Gap of a valence-bond solid of spin 2

An infinite chain repeats the sites A, B, of spins 2, 2. H = Σhᵢ has P(3) + 2P(4) on AB and P(3) + 3P(4) on BA, where P(J) projects two neighbours on total spin J. Bound the bulk gap Δ.

All bounds are rounded outwards (lower ones down, upper ones up). The percentage width comes from the printed bounds, as does the percentage after “at least”, which is rounded down.

The ground state Ω has n = 2, 2 spin-½ singlets on AB, BA, which caps J at 2, 2, and is unique by the AKLT argument. With x = Sᵢ·Sᵢ₊₁:
AB: J = 0, 1, 2, 3, 4 has x = −6, −5, −3, 0, 4, so h = −(x + 6)(x + 5)(x + 3)(5x − 28)/2520
BA: J = 0, 1, 2, 3, 4 has x = −6, −5, −3, 0, 4, so h = −(x + 6)(x + 5)(x + 3)(x − 7)/630

Upper bounds. The single mode ΣuᵢSᵢᶻΩ is orthogonal to Ω. Sᵢᶻ raises a bond's total spin J by at most 1, so the bond costs K|uᵢ − uᵢ₊₁|², with K the product of the top J's probability, the mean squared matrix element and the first penalty. Correlations are ⟨SᵢᶻSⱼᶻ⟩ = (Sᵢ+1)(Sⱼ+1)/3 times −n/(n+2) for each bond between.
bond | J: probability | squared element | K | −n/(n+2)
AB | 0: 1/5, 1: 9/20, 2: 7/20 | 2 → 3: 4/5 | 7/25 | −1/2
BA | 0: 1/5, 1: 9/20, 2: 7/20 | 2 → 3: 4/5 | 7/25 | −1/2
For uᵢ = (−1)ⁱ a cell has energy 56/25 and squared norm 16, so Δ ≤ 7/50. Optimizing a plane wave that alters Ω's matrix-product tensors on 1, 2, 3 sites (12, 56, 244 parameters, 0.2 s) gives Δ ≤ 7/50, 0.112, 0.1098 at a phase per cell of 0. On 2 sites, waves with Sᶻ = 0, 1, 2 give 0.112, 0.112, 0.312.

On three sites the penalized spins of the two bonds overlap by 6j symbols. The lowest sectors of h₁ + h₂ with several states in which both bonds can be penalized:
sites | total spin | bond spins | overlaps | least nonzero level
ABA | 1 | 3 × 3 | [[1/5]] | 4/5
ABA | 2 | 3,4 × 3,4 | [[1/2,3√7/70], [3√7/70,1/70]] | 0.4836
ABA | 3 | 3,4 × 3,4 | [[7/10,√21/14], [√21/14,1/14]] | 2450E⁴ − 17150E³ + 39062E² − 31035E + 4320 = 0, E = 0.1748
ABA | 4 | 3,4 × 3,4 | [[1/2,√77/14], [√77/14,3/14]] | 98E³ − 686E² + 1422E − 835 = 0, E = 1.003
ABA | 5 | 3,4 × 3,4 | [[−1/2,√3/2], [√3/2,1/2]] | 2E² − 14E + 23 = 0, E = (7 − √3)/2
BAB has the same least levels as ABA.
Over all sectors, listed or not, the nonzero levels are at least 0.1747 on ABA and BAB. As H² ≥ Σ(hᵢ + hᵢ₊₁)² − Σhᵢ², and h² is at most its largest weight times h, H² ≥ γH holds with γ, set by BA, equal to 0.1747 + 0.1747 − 3, which is not positive.

Lower bounds. Let εₘ be the least nonzero level of m consecutive terms with open ends. Terms more than 1 apart commute, so their products are ≥ 0, and ‖h‖ ≤ 3. Squaring the block and adding its translates, as Knabe did, then gives Δ ≥ (mεₘ − 3)/(m − 1), which no length below makes positive. More flexibly, a semidefinite program makes Σᵢⱼhᵢhⱼ/(m − |i − j|) − γΣhᵢ/m + Y⊗1 − 1⊗Y ≥ 0 on the block, where Y acts on the excited states of m − 1 terms, within each total spin. Over all translates Y cancels and only distant products are missing, so H² ≥ γH and Δ ≥ γ.
m | largest matrix | εₘ ≥ | its total spin and sites | unknowns in Y | γ | seconds
2 | 5 | 0.1747 | 3, ABA | 4 | fails (≈ −0.77) | 0.03
3 | 17 | 0.1621 | 2, BABA | 66 | fails (≈ −0.021) | 0.1
4 | 70 | 0.1413 | 3, ABABA | 1104 | 0.1011 | 1
5 | 295 | 0.1417 | 2, ABABAB | – | not run | 0.4

What mattered at m = 4. Each version of that inequality is limited by a worst block state (uncertified), whose products at distance 0, 1, … add up to about the best γ, in units of its energy. With Y = 0 it has 17, 33, 33, 17% of its energy on successive terms (averaged over degenerate states), whereas Y forces equal shares, on average over where the block starts.
version | % of its energy in the leading parts of h | products by distance | γ
Y = 0 | AB(3): 48, BA(3): 47, AB(4): 3, BA(4): 2 | 1.065, −1.327, 0.162, 0.002 | none
no products beyond distance 1 | AB(3): 46, BA(3): 45, AB(4): 5, BA(4): 4 | 1.128, −1.345 | none
full | AB(3): 48, BA(3): 48, AB(4): 2, BA(4): 2 | 1.055, −1.122, 0.165, 0.003 | 0.1011

So 0.1011 ≤ Δ ≤ 0.1098, a width of 7.9% of the upper bound. The bound from the best explicit u above is too high by at least 27%.